# Selected configuration interaction with a rigorous bound on everything left out: one C–H σ bond and one C–N σ bond of 1,2,4-triazole

1,2,4-triazole (C₂H₃N₃, SMILES c1nc[nH]n1, with its heavy atoms numbered from the left). Bond lengths in Å: C1–N5 1.31; C1–H6 1.07. We keep 4 electrons in 4 localized RHF/6-31G* orbitals, and freeze the other 32. Filled in the mean field: 1 = σ(C1–N5), 2 = σ(C1–H6). Empty: 3 = σ*(C1–H6), 4 = σ*(C1–N5). The exchange integrals (pq|pq) listed below are rounded up, to keep the repulsion positive.

H = Σ h_pq E_pq + ½ Σ (pq|rs) (E_pq E_rs − δ_qr E_ps), where E_pq = a†_p↑ a_q↑ + a†_p↓ a_q↓. It is defined by these rounded integrals, in units of 5 millihartree, with h_pq = h_qp and (pq|rs) = (qp|rs) = (rs|pq). Any others are zero.
h11 = −529, h22 = −450, h33 = −259, h44 = −263, h12 = −23, h13 = −5, h14 = −20, h23 = −41, h24 = −11, h34 = −14
(11|11) = 167, (11|22) = 81, (11|33) = 83, (11|44) = 145, (22|22) = 143, (22|33) = 132, (22|44) = 88, (33|33) = 132, (33|44) = 88, (44|44) = 138
(12|12) = 3, (13|13) = 4, (14|14) = 33, (23|23) = 32, (24|24) = 5, (34|34) = 5
(11|13) = −3, (11|14) = −11, (11|23) = 20, (11|24) = 8, (11|34) = 1, (22|12) = 3, (22|13) = 5, (22|14) = 16, (22|23) = 3, (22|24) = −2, (22|34) = 2, (33|12) = 2, (33|13) = 4, (33|14) = 17, (33|23) = −1, (33|24) = −2, (33|34) = 1, (44|13) = −2, (44|14) = −5, (44|23) = 22, (44|24) = 5, (44|34) = −1
(12|13) = 2, (12|14) = 3, (12|23) = 2, (12|24) = 2, (12|34) = 2, (13|14) = 1, (13|23) = −1, (13|24) = 2, (13|34) = 3, (14|23) = 7, (14|24) = −2, (14|34) = −2, (23|24) = 1, (23|34) = −3, (24|34) = 4

Proved bounds are rounded outwards, and the gaps between them come from the printed numbers. Means, estimates and other approximate numbers below are rounded one at a time, so a list of them can miss its exact total in the last digit, and one that shows as zero may just be small.

Let E be the lowest energy of 4 electrons with total spin 0. Diagonalizing H among a few configurations gives an upper bound, and second-order perturbation theory estimates what the others add. The aim is to turn that estimate into a lower bound, without using any matrix element between two of the others. Write n1 = E_11, T12 = E_12 + E_21 and so on.

## A cheap bound that depends only on the occupations

Let δn = n − (2, 2, 0, 0), and let X_pq be δn_p for p = q and T_pq for p < q. Let W = ½ Σ (pq|rs) X_pq X_rs, summed over p ≤ q and r ≤ s. Then H − W is a one-electron operator, which is h plus the mean field's Hartree potential, less its Hartree energy and the self-interaction ½ Σ (pr|rq) E_pq:
H − W = −1404 − 136.5 δn1 − 93.5 δn2 + 84.5 δn3 + 112.5 δn4 − 17 T12 − 1.5 T13 − 4.5 T14 + T23 − 0.5 T24 − 9 T34
Completing the square on each T in W leaves a screened repulsion between the δn alone. Rounded, with its diagonal lowered until an exact Cholesky factorization shows that W − W′ is a sum of squares, it is
W′ = 64 δn1² + 61 δn2² + 58 δn3² + 55.5 δn4² + 98 δn1 δn2 + 99 δn1 δn3 + 115 δn1 δn4 + 116 δn2 δn3 + 99 δn2 δn4 + 99 δn3 δn4
Squaring a_p ± a_q and its adjoint shows that ±T_pq is at most n_p + n_q, at most 4 − n_p − n_q, and so at most 2. Bound each T in H − W by the first of these if the mean field puts fewer than two electrons in p and q, by the second if it puts more, and otherwise by 2. Then H ≥ M, where
M = −1419 − 119.5 δn1 − 76.5 δn2 + 75.5 δn3 + 103.5 δn4 + W′

From here on, write the occupations in a row, and measure energies from that of the mean-field determinant 2200, which is −1330. M is −89 there, so it is a poor bound by itself. But it is positive for most occupations, and only one of the 19 ways to occupy the orbitals with this spin has M ≤ 0:
2200: −89

## Completing the square on the coupling

Let P project on some chosen occupations, with all their spin couplings, and Q on the rest. Take an energy L below the M of all the rest, and let D = Q (M − L) Q and C = Q H P. Then
H − L = (D + C)† D⁻¹ (D + C) + Q (H − M) Q + [P (H − L) P − C† D⁻¹ C].
The first two terms are nonnegative, so E ≥ L whenever the small matrix in brackets is. That matrix is second-order perturbation theory, with M in its denominators in place of the true energies. In each round below, the matrix in brackets was checked to be positive in exact arithmetic, and the upper bound, which is the lowest eigenvalue of PHP rounded up, was checked too. We stop if the two bounds differ by less than 1 millihartree plus 12% of the upper bound's size. Start with P as the occupations just listed.

## Round 1

P has one state. The upper bound is 0.00, and the highest L that works is −7.90. The lowest eigenvector x of the matrix in brackets has its main weights of about 1.00 on 2200.
For the main occupations outside P, the table shows the length v of the part of Hx that has them, the mean energy H̄ of that part, and how much it lowers the energy of x in perturbation theory and in the bound. The table has up to ten of them, those for which its last column is largest.

| occupations | v | H̄ | M | v²/(H̄ − L) | v²/(M − L) |
| --- | --- | --- | --- | --- | --- |
| 2020 | 32.00 | 377.0 | 227 | 2.66 | 4.36 |
| 2011 | 1.41 | 429.0 | 269.5 | 0.00 | 0.01 |
| 2002 | 5.00 | 565.0 | 341 | 0.04 | 0.07 |
| 1201 | 1.41 | 289.0 | 138.5 | 0.01 | 0.01 |
| 1120 | 1.41 | 443.0 | 283 | 0.00 | 0.01 |
| 1111 | 12.49 | 493.3 | 292.5 | 0.31 | 0.52 |
| 1102 | 2.83 | 475.0 | 331 | 0.02 | 0.02 |
| 0220 | 4.00 | 651.0 | 393 | 0.02 | 0.04 |
| 0211 | 1.41 | 547.0 | 369.5 | 0.00 | 0.01 |
| 0202 | 33.00 | 527.0 | 375 | 2.04 | 2.84 |

Summed over everything outside P, with unrounded values, the energy of x is lowered by about 5.11 in perturbation theory and by 7.89 in the bound.
In the table, the difference is largest for 2020 and 0202, so move those into P.

## Round 2

P has three states. The upper bound is −4.73, and the highest L that works is −5.43. The lowest eigenvector x of the matrix in brackets has its main weights of about 0.99 on 2200.

Summed over everything outside P, with unrounded values, the energy of x is lowered by about 0.43 in perturbation theory and by 0.70 in the bound.
The two bounds are now close, so stop here.

## Result

So −1335.43 ≤ E ≤ −1334.73 is proved for this Hamiltonian. The window is 0.70 wide (about 3.5 millihartree), against the 4.73 by which the upper bound lies below the mean-field determinant. Diagonalizing in floating point gives E ≈ −1335.16, which isn't part of the proof.

# The same method for one C–H σ bond and one C–N σ bond of 1,2,4-triazole with its C1–H6 bond stretched to 1.45 Å

1,2,4-triazole (C₂H₃N₃, SMILES c1nc[nH]n1, with its heavy atoms numbered from the left), with its C1–H6 bond stretched from 1.07 to 1.45 Å. Bond lengths in Å: C1–N5 1.31. We keep 4 electrons in 4 localized RHF/6-31G* orbitals, and freeze the other 32. Filled in the mean field: 1 = σ(C1–N5), 2 = σ(C1–H6). Empty: 3 = σ*(C1–H6), 4 = σ*(C1–N5). The exchange integrals (pq|pq) listed below are rounded up, to keep the repulsion positive.

H = Σ h_pq E_pq + ½ Σ (pq|rs) (E_pq E_rs − δ_qr E_ps), where E_pq = a†_p↑ a_q↑ + a†_p↓ a_q↓. It is defined by these rounded integrals, in units of 5 millihartree, with h_pq = h_qp and (pq|rs) = (qp|rs) = (rs|pq). Any others are zero.
h11 = −517, h22 = −384, h33 = −280, h44 = −247, h12 = −20, h13 = −2, h14 = −15, h23 = −47, h24 = −11, h34 = −15
(11|11) = 166, (11|22) = 75, (11|33) = 77, (11|44) = 145, (22|22) = 119, (22|33) = 115, (22|44) = 79, (33|33) = 120, (33|44) = 81, (44|44) = 138
(12|12) = 3, (13|13) = 4, (14|14) = 33, (23|23) = 33, (24|24) = 5, (34|34) = 5
(11|13) = −6, (11|14) = −10, (11|23) = 22, (11|24) = 8, (11|34) = 3, (22|12) = 3, (22|13) = 5, (22|14) = 14, (22|23) = 5, (22|24) = −2, (33|12) = 2, (33|13) = 5, (33|14) = 15, (33|24) = −2, (33|34) = −1, (44|13) = −4, (44|14) = −5, (44|23) = 24, (44|24) = 5, (44|34) = 1
(12|13) = 2, (12|14) = 3, (12|23) = 3, (12|24) = 2, (12|34) = 2, (13|14) = 3, (13|23) = −1, (13|24) = 1, (13|34) = 2, (14|23) = 7, (14|24) = −2, (14|34) = −3, (23|24) = 1, (23|34) = −2, (24|34) = 4

Let E be the lowest energy of 4 electrons with total spin 0.

## A cheap bound that depends only on the occupations

Let δn = n − (2, 2, 0, 0), and let X_pq be δn_p for p = q and T_pq for p < q. Let W = ½ Σ (pq|rs) X_pq X_rs, summed over p ≤ q and r ≤ s. Then H − W is a one-electron operator, which is h plus the mean field's Hartree potential, less its Hartree energy and the self-interaction ½ Σ (pr|rq) E_pq:
H − W = −1298 − 138 δn1 − 76 δn2 + 23 δn3 + 110.5 δn4 − 14 T12 − 3.5 T13 − 1.5 T14 + 1.5 T23 − T24 − 11 T34
Completing the square on each T in W leaves a screened repulsion between the δn alone. Rounded, with its diagonal lowered until an exact Cholesky factorization shows that W − W′ is a sum of squares, it is
W′ = 62 δn1² + 53 δn2² + 53.5 δn3² + 54 δn4² + 87 δn1 δn2 + 91 δn1 δn3 + 112 δn1 δn4 + 104 δn2 δn3 + 85 δn2 δn4 + 90 δn3 δn4
Squaring a_p ± a_q and its adjoint shows that ±T_pq is at most n_p + n_q, at most 4 − n_p − n_q, and so at most 2. Bound each T in H − W by the first of these if the mean field puts fewer than two electrons in p and q, by the second if it puts more, and otherwise by 2. Then H ≥ M, where
M = −1313 − 124 δn1 − 62 δn2 + 12 δn3 + 99.5 δn4 + W′

From here on, write the occupations in a row, and measure energies from that of the mean-field determinant 2200, which is −1223. M is −90 there, so it is a poor bound by itself. But it is positive for most occupations, and only two of the 19 ways to occupy the orbitals with this spin have M ≤ 0:
2200: −90, 2110: −13.5

## Completing the square on the coupling

In each round below, the matrix in brackets was checked to be positive in exact arithmetic, and the upper bound, which is the lowest eigenvalue of PHP rounded up, was checked too. Start with P as the occupations just listed.

## Round 1

P has two states. The upper bound is 0.00, and the highest L that works is −16.71. The lowest eigenvector x of the matrix in brackets has its main weights of about 1.00 on 2200.

| occupations | v | H̄ | M | v²/(H̄ − L) | v²/(M − L) |
| --- | --- | --- | --- | --- | --- |
| 2020 | 33.12 | 215.0 | 68 | 4.73 | 12.95 |
| 2011 | 1.45 | 321.0 | 177 | 0.01 | 0.01 |
| 2002 | 4.90 | 513.0 | 321 | 0.05 | 0.07 |
| 1210 | 1.65 | 202.0 | 70.5 | 0.01 | 0.03 |
| 1120 | 1.34 | 307.0 | 146 | 0.01 | 0.01 |
| 1111 | 13.06 | 422.3 | 215 | 0.39 | 0.74 |
| 1102 | 2.77 | 454.0 | 319 | 0.02 | 0.02 |
| 0220 | 4.05 | 528.0 | 280 | 0.03 | 0.06 |
| 0211 | 4.30 | 483.0 | 309 | 0.04 | 0.06 |
| 0202 | 32.99 | 524.0 | 373 | 2.01 | 2.79 |

Summed over everything outside P, with unrounded values, the energy of x is lowered by about 7.30 in perturbation theory and by 16.75 in the bound.
In the table, the difference is largest for 2020, so move that into P.

## Round 2

P has three states. The upper bound is −4.95, and the highest L that works is −8.79. The lowest eigenvector x of the matrix in brackets has its main weights of about 0.98 on 2200 and 0.02 on 2020.

| occupations | v | H̄ | M | v²/(H̄ − L) | v²/(M − L) |
| --- | --- | --- | --- | --- | --- |
| 2011 | 4.15 | 321.0 | 177 | 0.05 | 0.09 |
| 2002 | 4.16 | 513.0 | 321 | 0.03 | 0.05 |
| 1201 | 1.32 | 288.0 | 137.5 | 0.01 | 0.01 |
| 1120 | 4.53 | 307.0 | 146 | 0.06 | 0.13 |
| 1111 | 11.27 | 419.7 | 215 | 0.30 | 0.57 |
| 1102 | 2.78 | 454.0 | 319 | 0.02 | 0.02 |
| 0220 | 3.53 | 528.0 | 280 | 0.02 | 0.04 |
| 0211 | 4.21 | 483.0 | 309 | 0.04 | 0.06 |
| 0202 | 32.63 | 524.0 | 373 | 2.00 | 2.79 |
| 0022 | 4.92 | 741.0 | 535 | 0.03 | 0.04 |

Summed over everything outside P, with unrounded values, the energy of x is lowered by about 2.57 in perturbation theory and by 3.83 in the bound.
In the table, the difference is largest for 1111 and 0202, so move those into P.

## Round 3

P has six states. The upper bound is −7.23, and the highest L that works is −7.76. The lowest eigenvector x of the matrix in brackets has its main weights of about 0.97 on 2200 and 0.02 on 2020.

Summed over everything outside P, with unrounded values, the energy of x is lowered by about 0.33 in perturbation theory and by 0.54 in the bound.
The two bounds are now close, so stop here.

## Result

So −1230.76 ≤ E ≤ −1230.23 is proved for this Hamiltonian. The window is 0.53 wide (about 2.6 millihartree), against the 7.23 by which the upper bound lies below the mean-field determinant. Diagonalizing in floating point gives E ≈ −1230.56, which isn't part of the proof.

# The same method for one C–H σ bond and one C–N σ bond of 1,2,4-triazole with its C1–H6 bond stretched to 2.55 Å

1,2,4-triazole (C₂H₃N₃, SMILES c1nc[nH]n1, with its heavy atoms numbered from the left), with its C1–H6 bond stretched from 1.07 to 2.55 Å. Bond lengths in Å: C1–N5 1.31. We keep 4 electrons in 4 localized RHF/6-31G* orbitals, and freeze the other 32. Filled in the mean field: 1 = σ(C1–N5), 2 = σ(C1–H6). Empty: 3 = σ*(C1–H6), 4 = σ*(C1–N5). The exchange integrals (pq|pq) listed below are rounded up, to keep the repulsion positive.

H = Σ h_pq E_pq + ½ Σ (pq|rs) (E_pq E_rs − δ_qr E_ps), where E_pq = a†_p↑ a_q↑ + a†_p↓ a_q↓. It is defined by these rounded integrals, in units of 5 millihartree, with h_pq = h_qp and (pq|rs) = (qp|rs) = (rs|pq). Any others are zero.
h11 = −497, h22 = −290, h33 = −266, h44 = −223, h12 = −16, h13 = 5, h14 = −9, h23 = −56, h24 = −11, h34 = −14
(11|11) = 165, (11|22) = 63, (11|33) = 67, (11|44) = 144, (22|22) = 87, (22|33) = 88, (22|44) = 66, (33|33) = 94, (33|44) = 69, (44|44) = 138
(12|12) = 3, (13|13) = 4, (14|14) = 32, (23|23) = 37, (24|24) = 4, (34|34) = 5
(11|13) = −9, (11|14) = −9, (11|23) = 27, (11|24) = 8, (11|34) = 6, (22|12) = 3, (22|13) = 5, (22|14) = 10, (22|23) = 5, (22|24) = −1, (22|34) = −1, (33|12) = 2, (33|13) = 4, (33|14) = 11, (33|23) = 1, (33|24) = −1, (33|34) = −1, (44|12) = 1, (44|13) = −7, (44|14) = −5, (44|23) = 29, (44|24) = 5, (44|34) = 3
(12|13) = 2, (12|14) = 4, (12|23) = 4, (12|24) = 1, (12|34) = 1, (13|14) = 4, (13|23) = −1, (13|24) = 1, (13|34) = 1, (14|23) = 7, (14|24) = −2, (14|34) = −4, (23|34) = −1, (24|34) = 3

Let E be the lowest energy of 4 electrons with total spin 0.

## A cheap bound that depends only on the occupations

Let δn = n − (2, 2, 0, 0), and let X_pq be δn_p for p = q and T_pq for p < q. Let W = ½ Σ (pq|rs) X_pq X_rs, summed over p ≤ q and r ≤ s. Then H − W is a one-electron operator, which is h plus the mean field's Hartree potential, less its Hartree energy and the self-interaction ½ Σ (pr|rq) E_pq:
H − W = −1153 − 143 δn1 − 55.5 δn2 − 26 δn3 + 107.5 δn4 − 10 T12 − 0.5 T13 − T14 + 2.5 T23 − 0.5 T24 − 7 T34
Completing the square on each T in W leaves a screened repulsion between the δn alone. Rounded, with its diagonal lowered until an exact Cholesky factorization shows that W − W′ is a sum of squares, it is
W′ = 49 δn1² + 38.5 δn2² + 43.5 δn3² + 46.5 δn4² + 76 δn1 δn2 + 79 δn1 δn3 + 92 δn1 δn4 + 81 δn2 δn3 + 74 δn2 δn4 + 78 δn3 δn4
Squaring a_p ± a_q and its adjoint shows that ±T_pq is at most n_p + n_q, at most 4 − n_p − n_q, and so at most 2. Bound each T in H − W by the first of these if the mean field puts fewer than two electrons in p and q, by the second if it puts more, and otherwise by 2. Then H ≥ M, where
M = −1162 − 133 δn1 − 45.5 δn2 − 33 δn3 + 100.5 δn4 + W′

From here on, write the occupations in a row, and measure energies from that of the mean-field determinant 2200, which is −1076. M is −86 there, so it is a poor bound by itself. But it is positive for most occupations, and only three of the 19 ways to occupy the orbitals with this spin have M ≤ 0:
2200: −86, 2110: −72.5, 2020: −57

## Completing the square on the coupling

In each round below, the matrix in brackets was checked to be positive in exact arithmetic, and the upper bound, which is the lowest eigenvalue of PHP rounded up, was checked too. Start with P as the occupations just listed.

## Round 1

P has three states. The upper bound is −16.19, and the highest L that works is −20.59. The lowest eigenvector x of the matrix in brackets has its main weights of about 0.83 on 2200 and 0.17 on 2020.

| occupations | v | H̄ | M | v²/(H̄ − L) | v²/(M − L) |
| --- | --- | --- | --- | --- | --- |
| 2011 | 4.13 | 218.0 | 84.5 | 0.07 | 0.16 |
| 1210 | 4.72 | 153.0 | 27.5 | 0.13 | 0.46 |
| 1120 | 7.67 | 186.0 | 44 | 0.28 | 0.91 |
| 1111 | 6.78 | 344.0 | 165.5 | 0.13 | 0.25 |
| 1102 | 2.49 | 431.0 | 311 | 0.01 | 0.02 |
| 1021 | 2.04 | 357.0 | 182 | 0.01 | 0.02 |
| 0220 | 2.46 | 423.0 | 168 | 0.01 | 0.03 |
| 0211 | 5.23 | 435.0 | 269.5 | 0.06 | 0.09 |
| 0202 | 29.11 | 531.0 | 395 | 1.54 | 2.04 |
| 0022 | 13.27 | 596.0 | 428 | 0.29 | 0.39 |

Summed over everything outside P, with unrounded values, the energy of x is lowered by about 2.56 in perturbation theory and by 4.43 in the bound.
In the table, the difference is largest for 1210, 1120 and 0202, so move those into P.

## Round 2

P has six states. The upper bound is −18.11, and the highest L that works is −19.24. The lowest eigenvector x of the matrix in brackets has its main weights of about 0.83 on 2200 and 0.16 on 2020.

Summed over everything outside P, with unrounded values, the energy of x is lowered by about 0.70 in perturbation theory and by 1.13 in the bound.
The two bounds are now close, so stop here.

## Result

So −1095.24 ≤ E ≤ −1094.11 is proved for this Hamiltonian. The window is 1.13 wide (about 5.6 millihartree), against the 18.11 by which the upper bound lies below the mean-field determinant. Diagonalizing in floating point gives E ≈ −1094.81, which isn't part of the proof.

# The same method for 6 electrons in 5 orbitals of ethynol with its C1–C2–O angle at 100°

Ethynol (C₂H₂O, SMILES C#CO, with its heavy atoms numbered from the left), with its C1–C2–O angle set to 100°. It lies in the xy plane. Bond lengths in Å: C1–C2 1.20. We keep 6 electrons in 5 localized RHF/def2-SVP orbitals, and freeze the other 16. Filled in the mean field: 1 = sp(O), 2 = p(C1) + sp(C2), 3 = πz(C1–C2). Empty: 4 = π*(C1–C2), 5 = πz*(C1–C2). The exchange integrals (pq|pq) listed below are rounded up, to keep the repulsion positive.

H = Σ h_pq E_pq + ½ Σ (pq|rs) (E_pq E_rs − δ_qr E_ps), where E_pq = a†_p↑ a_q↑ + a†_p↓ a_q↓. It is defined by these rounded integrals, in units of 5 millihartree, with h_pq = h_qp and (pq|rs) = (qp|rs) = (rs|pq). Any others are zero.
h11 = −552, h22 = −464, h33 = −451, h44 = −405, h55 = −408, h12 = 18, h14 = −4, h24 = 1, h35 = 31
(11|11) = 178, (11|22) = 57, (11|33) = 55, (11|44) = 57, (11|55) = 65, (22|22) = 109, (22|33) = 79, (22|44) = 81, (22|55) = 95, (33|33) = 101, (33|44) = 94, (33|55) = 93, (44|44) = 111, (44|55) = 87, (55|55) = 106
(12|12) = 1, (14|14) = 1, (15|15) = 2, (23|23) = 4, (24|24) = 19, (25|25) = 9, (34|34) = 4, (35|35) = 23, (45|45) = 4
(11|12) = −1, (11|14) = 2, (11|24) = 1, (11|35) = −6, (22|24) = −17, (22|35) = −15, (33|12) = 1, (33|14) = 1, (33|24) = 8, (33|35) = 8, (44|12) = 1, (44|14) = 1, (44|24) = 14, (44|35) = 13, (55|14) = 1, (55|24) = −6, (55|35) = −11
(12|35) = 1, (14|24) = 1, (14|35) = 1, (15|25) = −1, (23|25) = −4, (23|34) = 1, (23|45) = 3, (24|35) = 15, (25|34) = 2, (25|45) = −2, (34|45) = 2

Let E be the lowest energy of 6 electrons with total spin 0.

## A cheap bound that depends only on the occupations

Let δn = n − (2, 2, 2, 0, 0), and let X_pq be δn_p for p = q and T_pq for p < q. Let W = ½ Σ (pq|rs) X_pq X_rs, summed over p ≤ q and r ≤ s. Then H − W is a one-electron operator, which is h plus the mean field's Hartree potential, less its Hartree energy and the self-interaction ½ Σ (pr|rq) E_pq:
H − W = −1850 − 63 δn1 − 45 δn2 − 47 δn3 − 10.5 δn4 + 26 δn5 + 18.5 T12 + 0.5 T14 − 13 T24 + 7.5 T35
Completing the square on each T in W leaves a screened repulsion between the δn alone. Rounded, with its diagonal lowered until an exact Cholesky factorization shows that W − W′ is a sum of squares, it is
W′ = 83.5 δn1² + 45.5 δn2² + 47 δn3² + 49 δn4² + 48 δn5² + 55 δn1 δn2 + 55 δn1 δn3 + 57 δn1 δn4 + 59 δn1 δn5 + 86 δn2 δn3 + 93 δn2 δn4 + 87 δn2 δn5 + 87 δn3 δn4 + 95 δn3 δn5 + 92 δn4 δn5
Squaring a_p ± a_q and its adjoint shows that ±T_pq is at most n_p + n_q, at most 4 − n_p − n_q, and so at most 2. Bound each T in H − W by the first of these if the mean field puts fewer than two electrons in p and q, by the second if it puts more, and otherwise by 2. Then H ≥ M, where
M = −1892 − 44.5 δn1 − 26.5 δn2 − 47 δn3 − 10.5 δn4 + 26 δn5 + W′

From here on, write the occupations in a row, and measure energies from that of the mean-field determinant 22200, which is −1792. M is −100 there, so it is a poor bound by itself. But it is positive for most occupations, and only nine of the 45 ways to occupy the orbitals with this spin have M ≤ 0:
22200: −100, 22110: −54.5, 22101: −27, 21210: −82.5, 21201: −41, 21120: −33, 21111: −5.5, 20220: −62, 20211: −20.5

## Completing the square on the coupling

In each round below, the matrix in brackets was checked to be positive in exact arithmetic, and the upper bound, which is the lowest eigenvalue of PHP rounded up, was checked too. Start with P as the occupations just listed.

## Round 1

P has ten states. The upper bound is −7.50, and the highest L that works is −26.29. The lowest eigenvector x of the matrix in brackets has its main weights of about 0.72 on 22200, 0.06 on 22101, 0.06 on 21111 and 0.16 on 20220.

| occupations | v | H̄ | M | v²/(H̄ − L) | v²/(M − L) |
| --- | --- | --- | --- | --- | --- |
| 22020 | 2.26 | 86.0 | 9 | 0.05 | 0.14 |
| 22002 | 20.35 | 181.0 | 46 | 2.00 | 5.73 |
| 21012 | 6.49 | 220.0 | 71.5 | 0.17 | 0.43 |
| 20202 | 5.71 | 157.0 | 31 | 0.18 | 0.57 |
| 20121 | 37.73 | 242.0 | 19 | 5.31 | 31.43 |
| 20022 | 15.60 | 279.0 | 100 | 0.80 | 1.93 |
| 12210 | 1.50 | 131.0 | 9.5 | 0.01 | 0.06 |
| 12111 | 5.60 | 212.8 | 83.5 | 0.13 | 0.29 |
| 11220 | 12.29 | 222.0 | 30 | 0.61 | 2.68 |
| 11202 | 1.20 | 222.0 | 107 | 0.01 | 0.01 |

Summed over everything outside P, with unrounded values, the energy of x is lowered by about 9.26 in perturbation theory and by 43.28 in the bound.
In the table, the difference is largest for 20121, so move that into P.

## Round 2

P has eleven states. The upper bound is −8.00, and the highest L that works is −17.76. The lowest eigenvector x of the matrix in brackets has its main weights of about 0.91 on 22200, 0.02 on 22101, 0.02 on 21210, 0.03 on 21111 and 0.02 on 20220.

| occupations | v | H̄ | M | v²/(H̄ − L) | v²/(M − L) |
| --- | --- | --- | --- | --- | --- |
| 22020 | 3.34 | 86.0 | 9 | 0.11 | 0.42 |
| 22002 | 21.95 | 181.0 | 46 | 2.42 | 7.56 |
| 20202 | 7.62 | 157.0 | 31 | 0.33 | 1.19 |
| 20022 | 5.88 | 279.0 | 100 | 0.12 | 0.29 |
| 12210 | 2.75 | 131.0 | 9.5 | 0.05 | 0.28 |
| 12111 | 4.41 | 212.8 | 83.5 | 0.08 | 0.19 |
| 11220 | 5.07 | 222.0 | 30 | 0.11 | 0.54 |
| 11202 | 1.35 | 222.0 | 107 | 0.01 | 0.01 |
| 11121 | 0.82 | 287.0 | 108 | 0.00 | 0.01 |
| 02202 | 1.91 | 458.0 | 331 | 0.01 | 0.01 |

Summed over everything outside P, with unrounded values, the energy of x is lowered by about 3.24 in perturbation theory and by 10.50 in the bound.
In the table, the difference is largest for 22002, so move that into P.

## Round 3

P has twelve states. The upper bound is −10.09, and the highest L that works is −13.78. The lowest eigenvector x of the matrix in brackets has its main weights of about 0.88 on 22200, 0.03 on 21210, 0.04 on 21111 and 0.02 on 20220.

| occupations | v | H̄ | M | v²/(H̄ − L) | v²/(M − L) |
| --- | --- | --- | --- | --- | --- |
| 22020 | 3.07 | 86.0 | 9 | 0.09 | 0.41 |
| 21012 | 5.24 | 220.0 | 71.5 | 0.12 | 0.32 |
| 20202 | 7.36 | 157.0 | 31 | 0.32 | 1.21 |
| 20022 | 9.30 | 279.0 | 100 | 0.30 | 0.76 |
| 12210 | 3.25 | 131.0 | 9.5 | 0.07 | 0.45 |
| 12111 | 4.78 | 213.7 | 83.5 | 0.10 | 0.23 |
| 11220 | 5.31 | 222.0 | 30 | 0.12 | 0.64 |
| 11202 | 1.33 | 222.0 | 107 | 0.01 | 0.01 |
| 11121 | 0.74 | 286.8 | 108 | 0.00 | 0.00 |
| 02202 | 1.88 | 458.0 | 331 | 0.01 | 0.01 |

Summed over everything outside P, with unrounded values, the energy of x is lowered by about 1.14 in perturbation theory and by 4.07 in the bound.
In the table, the difference is largest for 22020, 21012, 20202, 20022, 12210 and 11220, so move those into P.

## Round 4

P has 18 states. The upper bound is −10.99, and the highest L that works is −11.33. The lowest eigenvector x of the matrix in brackets has its main weights of about 0.90 on 22200, 0.02 on 21210, 0.04 on 21111 and 0.02 on 20220.

Summed over everything outside P, with unrounded values, the energy of x is lowered by about 0.16 in perturbation theory and by 0.35 in the bound.
The two bounds are now close, so stop here.

## Result

So −1803.33 ≤ E ≤ −1802.99 is proved for this Hamiltonian. The window is 0.34 wide (about 1.7 millihartree), against the 10.99 by which the upper bound lies below the mean-field determinant. Diagonalizing in floating point gives E ≈ −1803.14, which isn't part of the proof.